Young-diagram inequalities for the SU(3) ladder with columnar dimerization

For each n ∈ ℤ, the sites aₙ, bₙ, cₙ and dₙ have three states (colours), P swaps two sites, and

H = Σₙ [2 [P(aₙ, cₙ) + P(bₙ, dₙ)] + P(cₙ, aₙ₊₁) + P(dₙ, bₙ₊₁) − 3 [P(aₙ, bₙ) + P(cₙ, dₙ)]].

Bound the ground-state energy per cell, e, in exact rationals.

Bounds and percentage ranges are rounded outwards (lower ends down, upper ends up). The gap and percentages come from the printed bounds.

Averaged over n, let x = ⟨P(aₙ, cₙ) + P(bₙ, dₙ)⟩/2, y = ⟨P(cₙ, aₙ₊₁) + P(dₙ, bₙ₊₁)⟩/2 and z = ⟨P(aₙ, bₙ) + P(cₙ, dₙ)⟩/2, so that e = 4x + 2y − 6z. A block here is two groups of sites, with one coupling inside each and one between them. The sum P(A) of all swaps in a group equals Σ(column − row) over the boxes of its Young diagram, which has at most three rows and is written by row lengths. The swaps across are P(A; B) = P(A ∪ B) − P(A) − P(B), and α⊗β → γ gives the diagrams of A, B and A ∪ B. A block's lowest level, averaged over its images under the lattice's symmetries, is a linear inequality on the means, and a linear program combines these.

Single bonds give x ≥ −1, y ≥ −1 and z ≤ 1, so e ≥ −4 − 2 − 6 = −12. Such blocks of three, four, five or six gain nothing in x, y and z alone.

Bring in the uncoupled p = ⟨P(aₙ, aₙ₊₁) + P(bₙ, bₙ₊₁) + P(cₙ, cₙ₊₁) + P(dₙ, dₙ₊₁)⟩/4, which must cancel in the end:
- 2P(a₁, a₂; c₁) − P(a₁, a₂) is least for [11]⊗[1] → [111], at 2(−3 + 1) − (−1) = −3, tied with [2]⊗[1] → [21], so 2x + 2y − p ≥ −3.
- P(a₁, c₂; c₁, a₂) is least for [11]⊗[2] → [211], at −2 + 1 − 1 = −2, tied with [2]⊗[11] → [211] and [2]⊗[2] → [22], so x + p ≥ −1.
Then e = x + (2x + 2y − p) + (x + p) − 6z ≥ −1 − 3 − 1 − 6 = −11. An optimal point is x = −1, y = −1/2, z = 1, p = 0.

All two-group blocks of up to six among seven consecutive sites (ordered a₁, b₁, c₁, d₁, a₂, …), with 11 unknowns, stay at −11. The uncoupled p was picked with hindsight, by trying subsets of the means in this program's certificate.

From above, take products of antisymmetrized blocks. A swap is −1 inside one, and between blocks its mean is the chance of equal colours. Periods of 1, 2 and 3 cells were searched.
- Single sites, repeated every cell: give colour 1 to a₁, b₁ and colour 2 to c₁, d₁. Then x = 0, y = 0 and z = 1, so e ≤ −6.
- Pairs, repeated every two cells: antisymmetrize a₁c₁ in colours {1, 2}, b₁d₁ in colours {1, 2}, a₂c₂ in colours {1, 3} and b₂d₂ in colours {1, 3}. Then x = −1, y = 1/4 and z = 1/2, so e ≤ −13/2 = −6.5.
- Up to three sites: nothing lower was found.

Numerically, weighted clusters of 9 sites certify e ≥ −9.176 (0.4 s for the best cluster tried), and a matrix-product state of bond dimension 32 certifies e ≤ −8.914 (3 s). The gap between the rational bounds −11 and −13/2 is 4.50, about 50% of |e| ≈ 8.914. By the numerical bounds, the rational lower bound's own error is 40 to 47% of that gap.

The matrix-product state has x = −0.6979, y = −0.3140, z = 0.9159 and p = 0.1342 (uncertified). Its excess over −11 is the sum of each inequality's slack times its multiplier:

inequality | slack | multiplier | product
x ≥ −1 | 0.3021 | 1 | 0.3021
2x + 2y − p ≥ −3 | 0.8420 | 1 | 0.8420
x + p ≥ −1 | 0.4363 | 1 | 0.4363
z ≤ 1 | 0.0841 | 6 | 0.5046

These products, from the rounded means, add up to 2.0850.